Completing the square for a quartic single well

(a) A particle on the line has H = −d²/dx² + V with V = x⁴/2 + x³ + x²/4 − 9x (ħ²/2m = 1). E₀ is its lowest energy. Bound E₀ from below by factorizing H, and from above by a trial state.
(b) As in (a), with V = x⁴/2 + x³ + x²/2 − 9x.
(c) As in (a), with V = x⁴/2 + x³ + x² − 9x.

Bounds are rounded outwards (lower ones down, upper ones up). Gaps, and the percentages by which bounds miss, come from the rounded numbers as printed.

(a) For real W(x), integrating ‖ψ′ + Wψ‖² by parts gives H = A†A + U, with A = d/dx + W and U = V + W′ − W². As A†A ≥ 0, E₀ ≥ inf U, and a number lies under U if the difference can be written with no negative term.

With W = ax², U = (1/2 − a²)x⁴ + x³ + x²/4 + (2a − 9)x, and inf U is largest near a = 0.466. For W = x²/2,
  W′ = x and W² = x⁴/4
  U = x⁴/4 + x³ + x²/4 − 8x
  U + 57/8 = x⁴/4 + x³ + x²/4 − 8x + 57/8 = (1/4)(x² + 2x − 17/4)² + (11/8)(x − 15/11)² + 37/704 ≥ 0
so E₀ ≥ −57/8 = −7.125.

With W = bx + a, U = x⁴/2 + x³ + (1/4 − b²)x² − (2ab + 9)x + b − a², and inf U is largest near a = −1.90 and b = 1.62. For W = 3x/2 − 2,
  W′ = 3/2 and W² = 9x²/4 − 6x + 4
  U = x⁴/2 + x³ − 2x² − 3x − 5/2
  U + 25/4 = x⁴/2 + x³ − 2x² − 3x + 15/4 = (1/2)(x² + x − 8/3)² + (1/6)(x − 1)² + 1/36 ≥ 0
so E₀ ≥ −25/4 = −6.25.

Upper bound. The mean energy of any trial state is at least E₀. Take ψ = φ = e^(−3(x − 7/6)²/2), so that ψ′/φ = 7/2 − 3x. Averaging over the normalized φ², x is Gaussian with mean 7/6 and variance 1/6, so ⟨x⟩ = 7/6, ⟨x²⟩ = 55/36, ⟨x³⟩ = 469/216 and ⟨x⁴⟩ = 4273/1296. Then
  kinetic = ⟨9x² − 21x + 49/4⟩ = 55/4 − 49/2 + 49/4 = 3/2
  potential = ⟨x⁴/2 + x³ + x²/4 − 9x⟩ = 4273/2592 + 469/216 + 55/144 − 21/2 = −16325/2592
and E₀ ≤ 3/2 − 16325/2592 = −12437/2592 < −4.798.

So −6.250 ≤ E₀ ≤ −4.798, a gap of 51% of the zero-point energy (2.85). Numerically (uncertified) E₀ ≈ −4.8321. On the same scale the lower bounds −7.125 and −6.250 miss it by 80% and 50%, and the upper by 1.2%. In the numerical state, and for the last W, ⟨A†A⟩ makes up 28% of E₀ + 25/4 and ⟨U + 25/4⟩ the other 72%.

(b) With W = ax², U = (1/2 − a²)x⁴ + x³ + x²/2 + (2a − 9)x, and inf U is largest near a = 0.502. For W = x²/2,
  W′ = x and W² = x⁴/4
  U = x⁴/4 + x³ + x²/2 − 8x
  U + 20/3 = x⁴/4 + x³ + x²/2 − 8x + 20/3 = (1/4)(x² + 2x − 4)² + (3/2)(x − 4/3)² ≥ 0
so E₀ ≥ −20/3 > −6.667.

With W = bx + a, U = x⁴/2 + x³ + (1/2 − b²)x² − (2ab + 9)x + b − a², and inf U is largest near a = −1.89 and b = 1.66. For W = 5x/3 − 5/3,
  W′ = 5/3 and W² = 25x²/9 − 50x/9 + 25/9
  U = x⁴/2 + x³ − 41x²/18 − 31x/9 − 10/9
  U + 35/6 = x⁴/2 + x³ − 41x²/18 − 31x/9 + 85/18 = (1/2)(x² + x − 3)² + (2/9)(x − 1)² ≥ 0
so E₀ ≥ −35/6 > −5.834.

Upper bound. Take ψ = φ = e^(−3(x − 9/8)²/2), so that ψ′/φ = 27/8 − 3x. Averaging over the normalized φ², x is Gaussian with mean 9/8 and variance 1/6, so ⟨x⟩ = 9/8, ⟨x²⟩ = 275/192, ⟨x³⟩ = 1017/512 and ⟨x⁴⟩ = 36259/12288. Then
  kinetic = ⟨9x² − 81x/4 + 729/64⟩ = 825/64 − 729/32 + 729/64 = 3/2
  potential = ⟨x⁴/2 + x³ + x²/2 − 9x⟩ = 36259/24576 + 1017/512 + 275/384 − 81/8 = −48719/8192
and E₀ ≤ 3/2 − 48719/8192 = −36431/8192 < −4.447.

So −5.834 ≤ E₀ ≤ −4.447, a gap of 49% of the zero-point energy (2.84). Numerically (uncertified) E₀ ≈ −4.4784. On the same scale the lower bounds −6.667 and −5.834 miss it by 77% and 48%, and the upper by 1.1%. In the numerical state, and for the last W, ⟨A†A⟩ makes up 19% of E₀ + 35/6 and ⟨U + 35/6⟩ the other 81%.

(c) With W = ax², U = (1/2 − a²)x⁴ + x³ + x² + (2a − 9)x, and inf U is largest near a = 0.581. For W = x²/2,
  W′ = x and W² = x⁴/4
  U = x⁴/4 + x³ + x² − 8x
  U + 6 = x⁴/4 + x³ + x² − 8x + 6 = (1/4)(x² + 2x − 15/4)² + (15/8)(x − 17/15)² + 73/960 ≥ 0
so E₀ ≥ −6.

With W = bx + a, U = x⁴/2 + x³ + (1 − b²)x² − (2ab + 9)x + b − a², and inf U is largest near a = −1.87 and b = 1.74. For W = 5x/3 − 2,
  W′ = 5/3 and W² = 25x²/9 − 20x/3 + 4
  U = x⁴/2 + x³ − 16x²/9 − 7x/3 − 7/3
  U + 5 = x⁴/2 + x³ − 16x²/9 − 7x/3 + 8/3 = (1/2)(x² + x − 23/10)² + (1/45)(x − 3/4)² + 11/1200 ≥ 0
so E₀ ≥ −5.

Upper bound. Take ψ = φ = e^(−4(x − 1)²/3), so that ψ′/φ = 8/3 − 8x/3. Averaging over the normalized φ², x is Gaussian with mean 1 and variance 3/16, so ⟨x⟩ = 1, ⟨x²⟩ = 19/16, ⟨x³⟩ = 25/16 and ⟨x⁴⟩ = 571/256. Then
  kinetic = ⟨64x²/9 − 128x/9 + 64/9⟩ = 76/9 − 128/9 + 64/9 = 4/3
  potential = ⟨x⁴/2 + x³ + x² − 9x⟩ = 571/512 + 25/16 + 19/16 − 9 = −2629/512
and E₀ ≤ 4/3 − 2629/512 = −5839/1536 < −3.80.

So −5.00 ≤ E₀ ≤ −3.80, a gap of 43% of the zero-point energy (2.81). Numerically (uncertified) E₀ ≈ −3.827. On the same scale the lower bounds −6.00 and −5.00 miss it by 77% and 42%, and the upper by 0.96%. In the numerical state, and for the last W, ⟨A†A⟩ makes up 26% of E₀ + 5 and ⟨U + 5⟩ the other 74%.